A strict-correlation bound on the ground state of three electrons hopping on 10 sites of a simple cubic lattice

A finite lattice model has three spin-polarized electrons, at most one per site. The sites are A (2,1,0), B (2,0,1), C (0,1,1), D (1,1,1), E (2,1,1), F (2,2,1), G (2,1,2), H (2,2,2), J (3,2,2), K (2,2,3). The softened Coulomb pair energy 120/√(r² + 1) is rounded to w = 85, 69, 60, 54, 49, 45, 40, 38, 36, 35 at squared distances r² = 1, 2, 3, 4, 5, 6, 8, 9, 10, 11. With n_i counting the particles on site i, the Hamiltonian is Ĥ = T + W, where W is the total repulsion and T hops with amplitude −t = −8 along the bonds AE, BE, CD, DE, EF, EG, FH, GH, HJ, HK. E₀ is its lowest eigenvalue.

Bounds are rounded outwards (lower ones down, upper ones up). Gaps come from the printed numbers.

The pair energies are
   B  C  D  E  F  G  H  J  K
A 69 49 69 85 69 54 49 45 36
B    49 69 85 54 69 49 45 40
C       85 54 49 49 45 35 38
D          85 69 69 60 45 45
E             85 85 69 60 49
F                69 85 69 54
G                   85 69 69
H                      85 85
J                         69

Upper bounds. Without hopping, the best configuration (list of occupied sites) is ACK, with repulsion 49 + 36 + 38 = 123, so E₀ ≤ 123. A trial vector from diagonalizing 120 states gives E₀ ≤ 111.19, with ⟨n⟩ = A 0.50, B 0.23, C 0.94, D 0.06, E 0.23, F 0.03, G 0.02, H 0.18, J 0.12, K 0.69. Gaps are relative to the 11.81 that hopping gains.

Lower bounds. For any potential u, Ĥ = (T + Σ u_i n_i) + (W − Σ u_i n_i). The first part describes free fermions, and is at least the sum of its lowest filled levels, which are rounded down here. The second is classical, and is at least its minimum over the 120 configurations.
1. Take u = 0. The filled levels sum to −20.67 − 13.02 − 6.60 = −40.29. The classical minimum is 123, at ACK. So E₀ ≥ 82.71 (gap 241%).
2. Take the mean field of the trial occupations, Σ_{j≠i} w_ij ⟨n_j⟩, rounded and shifted: u = (34, 55, 0, 107, 82, 85, 92, 77, 55, 9). The filled levels sum to −0.60 + 8.02 + 32.52 = 39.94. The classical minimum is 207 − 284 = −77, at DFG. So E₀ ≥ −37.06 (gap 1255%).
3. Maximize over u, which is Kohn–Sham theory with the strictly correlated functional, and round: u = (2, 2, 4, 31, 20, 20, 26, 20, 6, 0). The filled levels sum to −6.03 − 3.82 + 1.81 = −8.04. The classical minimum is 143 − 26 = 117, at ACH (tied with 10 others). So E₀ ≥ 108.96 (gap 19%).

Before u is rounded, mixtures of the free ground states and of the classical minima share one density, A 0.35, B 0.33, C 0.91, D 0.09, E 0.26, F 0.05, G 0.04, H 0.21, J 0.12, K 0.63 (uncertified; rounding makes them total 2.99). The gap of 2.23 has two sources: the trial vector lies 0.72 above step 3's sum of levels and 1.51 above its classical minimum. Eight of the vector's likeliest configurations are
configuration | repulsion W | Σu | W − Σu above its minimum | probability
ACK | 49 + 36 + 38 = 123 | 6 | 0 | 0.326
CEK | 54 + 38 + 49 = 141 | 24 | 0 | 0.158
BCK | 49 + 40 + 38 = 127 | 6 | 4 | 0.129
ACH | 49 + 49 + 45 = 143 | 26 | 0 | 0.085
ACJ | 49 + 45 + 35 = 129 | 12 | 0 | 0.051
BCH | 49 + 49 + 45 = 143 | 26 | 0 | 0.048
BCJ | 49 + 45 + 35 = 129 | 12 | 0 | 0.036
CEH | 54 + 45 + 69 = 168 | 44 | 7 | 0.032

Changing the hopping, with u optimized anew and each gap relative to that hopping's gain:
t | E₀ ≥, with u = 0 | E₀ ≥, best u | E₀ ≤ | gap
2 | 112.9 | 122.3648 | 122.4100 | 7.7%
5 | 97.8 | 117.95 | 118.77 | 19%
8 | 82.7 | 108.96 | 111.19 | 19%
15 | 47.4 | 80.39 | 85.15 | 13%
50 | −128.8 | −86.89 | −79.75 | 3.5%
200 | −884.0 | −838.40 | −830.24 | 0.86%